Ground-state conditions that use the Hamiltonian: 8 electrons in 6 orbitals of the molecule C₂H₇NO₂ (SMILES CCOON) with its C2–O3 bond stretched to 2.50 Å

The molecule C₂H₇NO₂ (SMILES CCOON, with its heavy atoms numbered from the left), with its C2–O3 bond stretched from 1.40 to 2.50 Å. Bond lengths in Å: O3–O4 1.49. We keep 8 electrons in 6 atom-centred combinations of RHF/6-31G* orbitals, and freeze the other 34. They are 1 = p(C2→O3), 2 = p(O3→C2), 3 = sp(O3→O4), 4 = sp(O4→O3), 5 = pz(O3), 6 = sp(N).

H = Σ h_pq E_pq + ½ Σ (pq|rs)(E_pq E_rs − δ_qr E_ps), where E_pq = a_p†a_q + b_p†b_q, and a and b annihilate up and down electrons. Our bounds are for this finite model, defined by these rounded integrals, with h_pq = h_qp, (pq|rs) = (qp|rs) = (rs|pq) and all others zero. Repulsion integrals under 2 were replaced by their mean field. All energies are in millihartree.
h11 = −1691, h22 = −3813, h33 = −4120, h44 = −3285, h55 = −3828, h66 = −2489, h12 = −54, h13 = −5, h14 = 3, h16 = 9, h23 = −91, h24 = −28, h26 = −21, h34 = −328, h36 = 19, h46 = 78
(11|11) = 613, (11|22) = 270, (11|33) = 233, (11|44) = 182, (11|55) = 235, (11|66) = 119, (22|22) = 770, (22|33) = 724, (22|44) = 376, (22|55) = 690, (22|66) = 199, (33|33) = 906, (33|44) = 474, (33|55) = 743, (33|66) = 219, (44|44) = 946, (44|55) = 382, (44|66) = 331, (55|55) = 783, (55|66) = 202, (66|66) = 741
(12|12) = 6, (23|23) = 52, (24|24) = 2, (25|25) = 43, (34|34) = 14, (35|35) = 51, (45|45) = 2, (46|46) = 4
(11|12) = −10, (11|13) = 2, (11|16) = 2, (11|24) = 4, (11|26) = −2, (11|46) = 2, (22|12) = −8, (22|13) = 3, (22|23) = 22, (22|24) = 6, (22|26) = −4, (22|34) = −5, (22|36) = −5, (22|46) = 5, (33|12) = −13, (33|13) = 5, (33|14) = −3, (33|23) = 21, (33|24) = 3, (33|34) = 7, (33|36) = −6, (33|46) = 8, (44|13) = 2, (44|14) = −8, (44|23) = 16, (44|24) = −9, (44|26) = 5, (44|34) = 12, (44|36) = −5, (44|46) = 19, (55|12) = −10, (55|13) = 4, (55|14) = −2, (55|23) = 9, (55|24) = 4, (55|26) = −2, (55|34) = −5, (55|36) = −6, (55|46) = 5, (66|23) = −2, (66|24) = −8, (66|26) = −2, (66|36) = −3, (66|46) = −4
(13|23) = −2, (23|34) = 3, (23|46) = 2, (25|35) = 7

We want to raise a lower bound on the energy E of the lowest singlet by using that it is an eigenstate, and not just any state. The variational 2-RDM (two-electron reduced density matrix) lower bound, or bootstrap, is a semidefinite program. Its unknowns are the one- and two-body moments (expectation values), and it minimizes ⟨H⟩ under conditions that the true state meets. The moments that it finds, the minimizer, need not be those of any state. They can be taken real, and averaged over spin rotations and the changes of orbitals' signs that leave H unchanged. They obey the sum rules ⟨N⟩ = 8, ⟨E_pq N⟩ = 8⟨E_pq⟩ and ⟨S²⟩ = 0, with ⟨b_p†a_q S₊⟩ = 0 since S₊ = Σ a_p†b_p annihilates a singlet. The usual conditions are ⟨O†O⟩ ≥ 0 for every O that removes two electrons (the P condition), adds two (Q) or moves one (G), and each splits into a singlet and a triplet block by the spin of O. We first tried the removal, attachment and spin-flip conditions below on top of P, Q and G, with thresholds just under the exact ones, but together they closed under 1% of the gap. So, to give them more to do, we start with P and G alone. At each step we try further conditions, going on to larger ones, up to a limit, if none gains much. We shortlist them by their results, and from that list keep the cheapest that gains at least two thirds as much as the best.

For orbital 1, say, n1 = E11, m1 = 2 − n1, q1 = n1 − 1, S1 is its spin, and z1 and s1 project on zero and single occupation. A configuration lists the number of electrons in each orbital. The upper bound comes from a trial state, here the lowest singlet eigenvector, at −15872.565. Its main configurations, with their weights rounded down, are 111122 37.2%, 021122 21.6%, 112022 10.8%, 110222 8.4%, 020222 7.9%, 022022 4.1%. Numbers are computed in floating point unless they are called proved. Proved bounds are rounded outwards. Unproved energies and gains can be off by 1 in their last digit, as we round them so that they add up. Working uses the printed numbers, an expectation value given without working uses the unrounded moments, and a 0 may be a small number rounded.

If O takes the state into sectors whose energies are all at least E + Δ, then ⟨O†[H, O]⟩ ≥ Δ⟨O†O⟩. With O a combination of single annihilators (removal) or creators (attachment), this is a matrix condition on the two-body moments, as in the extended Koopmans theorem. For spin flips, O is a combination of the a_p†b_q, and we add the same inequality for O†, which cancels the three-body terms.

We need proved thresholds Δ. The trial state proves E ≤ −15872.564, and P, Q and G prove these bounds on the neighbouring sectors, all rounded outwards.
Removing an electron gives a doublet, at least −15545.250. So removal energies are at least −15545.250 − (−15872.564) ≥ 327.
Adding an electron gives a doublet, at least −15774.632. So attachment energies are at least −15774.632 − (−15872.564) ≥ 97.
Flipping a spin gives a triplet, at least −15778.781. So spin-flip energies are at least −15778.781 − (−15872.564) ≥ 93.

Step 1. P and G give −15894.406, which leaves a gap of 21.841. We show a few of the moments, rounded, in units of 10⁻³. We mostly pick ones that differ a lot from the trial state's, or that a test below depends on.
moment | meaning | trial state | minimizer
m5 | holes in pz(O3) | 1 | 66
s2 | p(O3→C2) singly occupied | 612 | 639
z5 | pz(O3) empty | 1 | −24
S5·S6 | spin correlation of pz(O3) and sp(N) | 0 | −53
E25² | a pair from pz(O3) to p(O3→C2) | −1 | −88
E32² | a pair from p(O3→C2) to sp(O3→O4) | −9 | −87
E35² | a pair from pz(O3) to sp(O3→O4) | −20 | −134
Against the trial state, the minimizer changes the terms of H that move no electrons by −39.90. Among the others, it saves most on moving a pair from pz(O3) to sp(O3→O4) (−5.84), then a pair from p(O3→C2) to sp(O3→O4) (−4.07), then a pair from pz(O3) to p(O3→C2) (−3.74).

The largest Δ at which each condition holds in the trial state is 380 for removal, 120 for attachment and 110 for spin flips, and in the minimizer 358, 136 and 4. That leaves out the eigenvectors of the right-hand side's matrix with eigenvalues under 0.0001.

At each step we search separately for broken removal, attachment and spin-flip inequalities, and reserve up to two numbered tests for them in this step, and up to one in each later step, even if other kinds of test promise more. To find the other numbered tests, we scan thousands of simple inequalities at the minimizer, and pick a few that it breaks, favouring short ones with a large estimated gain.

(1) This tests the energy of flipping a spin in pz(O3), with O = a5†b5. We write out the commutator's largest terms, with the moments as plain numbers, and add the others last.
⟨[O†, [H, O]]⟩ = ⟨(344/3) S2·S5 + 136 S3·S5 − (56/3) E35E52 + (16/3) S4·S5 + (28/3) E32m5⟩ = (344/3)(0.0025) + 136(0.002) − (56/3)(0.0034) + (16/3)(−0.0068) + (28/3)(0.0036) ≈ 0.49
⟨O†O + OO†⟩ = ⟨m5 − 2 z5⟩ = 0.1132
With Δ = 93, ⟨[O†, [H, O]]⟩ − Δ⟨O†O + OO†⟩ = 0.49 − 93(0.1132) ≈ −10.04, which is impossible. The trial state gives 0.

(2) An orbital that is empty or doubly occupied acts as a spin ½ (Anderson's pseudospin), which adding a pair flips. W = ¼[(n2 − 1)(n5 − 1) − (E25² + E52²)] is a product of the pseudospins of p(O3→C2) and pz(O3). It is ¼ or −¾ if neither is singly occupied, and otherwise 0. So W ≤ ¼(1 − s2).
⟨¼(1 − s2) − W⟩ = ⟨¼ − ¼ q2 − ¼ s2 + ¼ q2m5 + ½ E25²⟩ = 250 − ¼(363) − ¼(639) + ¼(16) + ½(−88) = −40.5, which is impossible. The trial state gives 7.6.

Erdahl's T1 condition is ⟨O†O + OO†⟩ ≥ 0 for any sum O of products of three annihilators. The three-body terms cancel. T2 is like T1, but for products of a creator followed by two annihilators. Three sets in braces give the orbitals for each of O's three factors. We can ask that a few orbitals have a positive reduced density matrix, with only the electron numbers and spins that the other orbitals can complete. Its higher moments are new unknowns, shared with any other condition on those orbitals.
A condition's cost is its number of Lagrange multipliers: one for an equation or inequality, and r(r + 1)/2 for each spin block with r rows, which makes 2034 for P, Q and G. Its least eigenvalue is that of its matrix at the current minimizer, in the moments' units, with a row for each distinct product of operators. Its gain is the rise in the bound when we add it and solve again. A density matrix has a row for each allowed state. Higher moments are chosen to make the least eigenvalue as large as possible, even where kept conditions share them.
To search for good orbitals for a type of condition, we estimate the gains of many choices, solve with up to three of the most promising, and list the best. Other candidates may just take the orbitals of a numbered test. In all we solve with 13 conditions, and list 10.
condition | cost | least eigenvalue | gain
(1) alone | 1 | – | 3.050
density matrix of {2,5} | 15 | −21 | 3.829
attachment energies ≥ 97 | 21 | – | 0.000
removal energies ≥ 327 | 21 | – | 0.000
(2) for every choice of orbitals | 30 | – | 1.705
T2 on {5,6}†{3}{1,4} | 46 | −9.6 | 2.122
T1 on {1,2}{1,2}{2,3,4} | 58 | −12 | 0.969
triplet Q | 120 | −17 | 7.660
singlet Q | 231 | −102 | 17.084
spin-flip energies ≥ 93 | 666 | – | 6.200
We keep singlet Q, and the gap falls to 4.757.

Step 2. The unit is now 10⁻⁴.
moment | meaning | trial state | minimizer
m6 | holes in sp(N) | 740 | 778
S1·S3 | spin correlation of p(C2→O3) and sp(O3→O4) | −302 | −437
S1·S4 | spin correlation of p(C2→O3) and sp(O4→O3) | 186 | 310
S2·S3 | spin correlation of p(O3→C2) and sp(O3→O4) | 233 | 379
E35² | a pair from pz(O3) to sp(O3→O4) | −195 | −392

(3) This tests the energy of adding an electron to sp(O4→O3) and sp(N), with O = −2 a4† + 9 a6†.
⟨O†[H, O]⟩ = ⟨−16020.5 E46 − 2573 + 10681.5 E46n4 − 21011.5 m6 + 1721 s4 − 2756 E36 + 13915 q4m6 + …⟩ = −16020.5(−0.2475) − 2573 + 10681.5(−0.157) − 21011.5(0.0778) + 1721(0.6377) − 2756(0.2256) + 13915(0.0418) + 903.99 ≈ 41.75
⟨O†O⟩ = ⟨2 − 2 q4 + (81/2) m6 + 18 E46⟩ = 0.5816
With Δ = 97, ⟨O†[H, O]⟩ − Δ⟨O†O⟩ = 41.75 − 97(0.5816) ≈ −14.67, which is impossible. The trial state gives 24.99. Mixing in 14.67/39.66 ≈ 37% of the trial state would repair it, so alone it can close at most that much of the gap.

(4) An odd number of electrons in p(C2→O3), sp(O3→O4), sp(O4→O3) and sp(N) leaves a net spin. With Y = q1 + q3 + q4 − m6 and T = S1 + S3 + S4 + S6, Y + 2Tz is odd, so its square is at least 1, and averaging over rotations gives 3Y² + 4T² ≥ 3.
⟨Y²⟩ = ⟨3 + m6 − s1 − s3 − s4 + 2 z6 + 2 q1q3 + 2 q1q4 − 2 q1m6 + 2 q3q4 − 2 q3m6 − 2 q4m6⟩ = 30000 + 778 − 6323 − 6469 − 6377 + 2(2) + 2(466) + 2(−600) − 2(−76) + 2(−3208) − 2(211) − 2(418) = 3823
⟨T²⟩ = ⟨¾ s1 + ¾ s3 + ¾ s4 + ¾ s6 + 2 S1·S3 + 2 S1·S4 + 2 S1·S6 + 2 S3·S4 + 2 S3·S6 + 2 S4·S6⟩ = ¾(6323) + ¾(6469) + ¾(6377) + ¾(773) + 2(−437) + 2(310) + 2(−53) + 2(−4539) + 2(−262) + 2(−208) = 4578.5
⟨3Y² + 4T² − 3⟩ = 3(3823) + 4(4578.5) − 30000 = −217, which is impossible. The trial state gives 32.

The stability condition is ⟨[O†, [H, O]]⟩ ≥ 0 for every combination O of the E_pq, which keeps N and S and so can't lower the energy.
We solve with 12 conditions, and list 9.
condition | cost | least eigenvalue | gain
(4) alone | 1 | – | 0.078
(3) alone | 1 | – | 0.014
removal energies ≥ 327 | 21 | – | 0.000
attachment energies ≥ 97 | 21 | – | 0.018
T1 on {1}{1,2}{1,3,4,6} | 61 | −29 | 0.441
triplet Q | 120 | −36 | 1.298
T2 on {1,3,4,6}†{4}{2,3} | 172 | −22 | 0.653
stability condition | 666 | – | 0.000
spin-flip energies ≥ 93 | 666 | – | 0.240
The last addition has cut the gain of spin-flip energies ≥ 93 from 6.200 to 0.240. We keep triplet Q, and the gap falls to 3.459.

Step 3.
moment | meaning | trial state | minimizer
S1·S3 | spin correlation of p(C2→O3) and sp(O3→O4) | −302 | −440
S1·S4 | spin correlation of p(C2→O3) and sp(O4→O3) | 186 | 313
S2·S3 | spin correlation of p(O3→C2) and sp(O3→O4) | 233 | 379
E32² | a pair from p(O3→C2) to sp(O3→O4) | −89 | −209
E35² | a pair from pz(O3) to sp(O3→O4) | −195 | −314

Braces limit O to some orbitals.
We solve with 16 conditions, and list 10.
condition | cost | least eigenvalue | gain
attachment energies ≥ 97 | 21 | – | 0.000
removal energies ≥ 327 | 21 | – | 0.000
T1 on {1,2}{1,2}{2,3,4} | 58 | −36 | 0.388
T2 on {2,3,4,6}†{1,2}{1,2} | 146 | −43 | 0.519
T2 on {1,3,4,6}†{4}{2,3} | 172 | 0.44 | 0.000
T1 on {1,2,3,4} | 220 | −41 | 0.722
density matrices of {1,2,3}, {1,2,4} and {2,3,4} | 273 | −4.2 | 2.084
T1 on {1,2}{1,3}{2,3,4,6} | 281 | −47 | 1.129
T2 on {3,4,6}†{1,2}{1,2,6} | 345 | −48 | 0.705
spin-flip energies ≥ 93 | 666 | – | 0.016
We keep the density matrices of {1,2,3}, {1,2,4} and {2,3,4}, and the gap falls to 1.375.

Step 4.
moment | meaning | trial state | minimizer
m5 | holes in pz(O3) | 12 | 45
z5 | pz(O3) empty | 6 | 15
S1·S5 | spin correlation of p(C2→O3) and pz(O3) | 0 | −16
E46 | an electron from sp(N) to sp(O4→O3) | −2467 | −2499
E35² | a pair from pz(O3) to sp(O3→O4) | −195 | −298
Against the trial state, the minimizer changes the terms of H that move no electrons by −1.97. Among the others, it saves most on moving an electron from sp(N) to sp(O4→O3) (−0.66), then a pair from pz(O3) to sp(O3→O4) (−0.53).

(5) W = S1·S5 − S5·S6 vanishes unless pz(O3) has an unpaired electron. If only orbital 1 has one too, W ≥ −¾, and if only 6 has, W ≥ −¼. If both have, W is 0 in the quartet and ±½√3 in the doublets. So, rounding down, W ≥ −⅞ s5.
⟨⅞ s5 + S1·S5 − S5·S6⟩ = ⅞(15) + (−16) − 4 ≈ −6.9, which is impossible. The trial state gives 0.

T2′ extends T2 by letting each of its two squares add its own single annihilators, on any of the same orbitals, to O. Doublet or quartet limits O to that spin.
We solve with 26 conditions, and list 12. From a long list like this one we also drop some at random, but never the best of all.
condition | cost | least eigenvalue | gain
(5) alone | 1 | – | 0.023
attachment energies ≥ 97 | 21 | – | 0.000
removal energies ≥ 327 | 21 | – | 0.000
density matrix of {1,5,6} | 91 | −0.42 | 0.037
T1 on {1,3}{1,2,6}{2,3,6} | 181 | −14 | 0.119
T1 on {1,2}{1,3}{2,3,4,6} | 281 | −16 | 0.205
density matrix of {1,2,3,4} | 507 | −1.5 | 0.645
T2′ on {1,4,5} | 606 | −3.3 | 0.039
spin-flip energies ≥ 93 | 666 | – | 0.076
quartet T2 on {1,2,3,4,6} | 1275 | −29 | 0.658
all of T1 | 2695 | −23 | 0.762
T2 on {1,2,3,4,6}†{1,2,3}{1,2,4} | 2950 | −32 | 0.368
The last addition has raised the gain of spin-flip energies ≥ 93 from 0.016 to 0.076. We keep the density matrix of {1,2,3,4}, and the gap falls to 0.730.

Step 5. The unit is now 10⁻⁵.
moment | meaning | trial state | minimizer
m5 | holes in pz(O3) | 120 | 363
z5 | pz(O3) empty | 60 | 135
S1·S5 | spin correlation of p(C2→O3) and pz(O3) | 0 | −84
E46 | an electron from sp(N) to sp(O4→O3) | −24673 | −24821
E35² | a pair from pz(O3) to sp(O3→O4) | −1954 | −2900

(6) The spin of p(C2→O3) can couple to pz(O3) only while that holds one electron, and S1·S5 is −¾ in a singlet and ¼ in a triplet. So S1·S5 ≥ −¾ s5.
⟨¾ s5 + S1·S5⟩ = ¾(93) + (−84) = −14.25, which is impossible. The trial state gives 0.

We solve with 7 conditions, and list 6.
condition | cost | least eigenvalue | gain
attachment energies ≥ 97 | 21 | – | 0.000
removal energies ≥ 327 | 21 | – | 0.000
(6) for every choice of orbitals | 30 | – | 0.007
T2 on {1,3,4,6}†{5}{1,2,3,4} | 664 | −23 | 0.014
spin-flip energies ≥ 93 | 666 | – | 0.068
all of T1 | 2695 | −76 | 0.283
We keep all of T1, and the gap falls to 0.447.

How much does the threshold matter? The least spin-flip energy, from the sectors' lowest eigenvalues, is 109.5. We impose the spin-flip condition with several thresholds, valid or not.
Δ | bound at the start | with our other additions
−7 | −15894.406 | −15873.012
93 | −15888.206 | −15872.975
114 | −15886.004 | −15872.876
139 | −15855.201 | over 100 above the trial state
209 | over 100 above the trial state | over 100 above the trial state
From Δ = 139 on, a result lies above the trial state's −15872.565. So a threshold that is only guessed can give a false bound.

Our five additions cost 3826. Leaving out each addition in turn would lose 3.029, 0.209, 0.000, 0.166 and 0.283. So the density matrices of {1,2,3}, {1,2,4} and {2,3,4} could now be dropped. For comparison, P, Q and G leave 3.459 alone, or 0.136 with all of T2′.

For the conditions that we kept, the Lagrange multipliers write H as a constant plus terms with nonnegative expectation values (a sum-of-squares certificate, too long to print). Rounding them and the trial state, checking in exact arithmetic and rounding the result outwards proves −15873.012 ≤ E ≤ −15872.564.
Evaluating the certificate in the trial state shows where the remaining gap is, rounded so as to add up: 0.199 in G, 0.039 in singlet Q, 0.057 in triplet Q, 0.007 in the density matrices of {1,2,3}, {1,2,4} and {2,3,4}, 0.043 in the density matrix of {1,2,3,4} and 0.102 in all of T1. The other condition has under 0.001.